A Delsarte–Yudin test of 11 mutually unbiased bases in dimension 11 as a ground state of exp(−2r²) on ℂP¹⁰

N = 121 pure states of a system with 11 levels act as classical particles. Unit vectors x and y have the distance r = √(1 − |⟨x,y⟩|²). The energy E sums exp(−2r²) over all 7260 pairs, and E₀ is its minimum. The candidate is 11 of the 12 mutually unbiased bases that are known to exist here.

Bounds are rounded outwards (lower ones down, upper ones up). Unlike other decimals, differences from a bound (also as percentages) use its printed value.

A vector is orthogonal to the 10 others of its basis, and has squared overlap 1/11 with the 110 in other bases.

With t = |⟨x,y⟩|², a pair has f(t) = exp(2t − 2). The zonal polynomials of ℂP¹⁰ are P₁ = (11t − 1)/10, P₂ = (78t² − 24t + 1)/55, P₃ = (455t³ − 273t² + 39t − 1)/220, … Decimals are calculated from unrounded values, and then rounded.
t | partners n | f | P₁ | P₂ | P₃
0 | 10 | 0.1353353 | −1/10 | 1/55 | −1/220
1/11 | 110 | 0.1623206 | 0 | −13/1331 | 42/14641
So E/N = ½ Σ n f = 9.60431. The candidate's structure factors S_k = 1 + Σ n P_k are S₁ = 0, S₂ = 13/121, S₃ = 3381/2662, so it's a 1-design. Any configuration's S_k are sums of squares, and for h = Σ c_k P_k,
2E/N = 121c₀ − h(1) + Σ n (f − h) + Σ_(k≥1) c_k S_k.
A bound needs h ≤ f and c₁, c₂, … ≥ 0.

Interpolating f at its own 0, 1/11, 1/11 gives Newton coefficients 0.1353353, 0.2968386, 0.3058288, and h = 0.1644269 + 0.3301247 P₁ + 0.2156485 P₂. It proves E₀/N ≥ 9.5927, and misses the candidate by (c₂S₂)/2 ≈ 0.0116.

With S₁ = 0 the 120 partners have the mean t = 1/12, so Jensen's inequality suggests a tangent there. At t = 1/12, f = 0.1598797 and f′ = 0.3197595, so the tangent is h = 0.1623022 + 0.2906904 P₁. The slack f − h = (t − 1/12)² f⁽²⁾(ξ)/2 is nonnegative, like every derivative of f. Hence E₀/N ≥ (121c₀ − h(1))/2 ≈ (121 × 0.1623022 − 0.4529926)/2, and
9.5927 ≤ E₀/N ≤ 9.6044.

These bounds differ by 0.0117, which is 4.1% of the 0.282 saved over random positions. Of the slack, 91.2% comes from t = 0 and 8.8% from t = 1/11. The best of 13 numerical descents stops 0.0031 per particle above the candidate, so its optimality is left open here.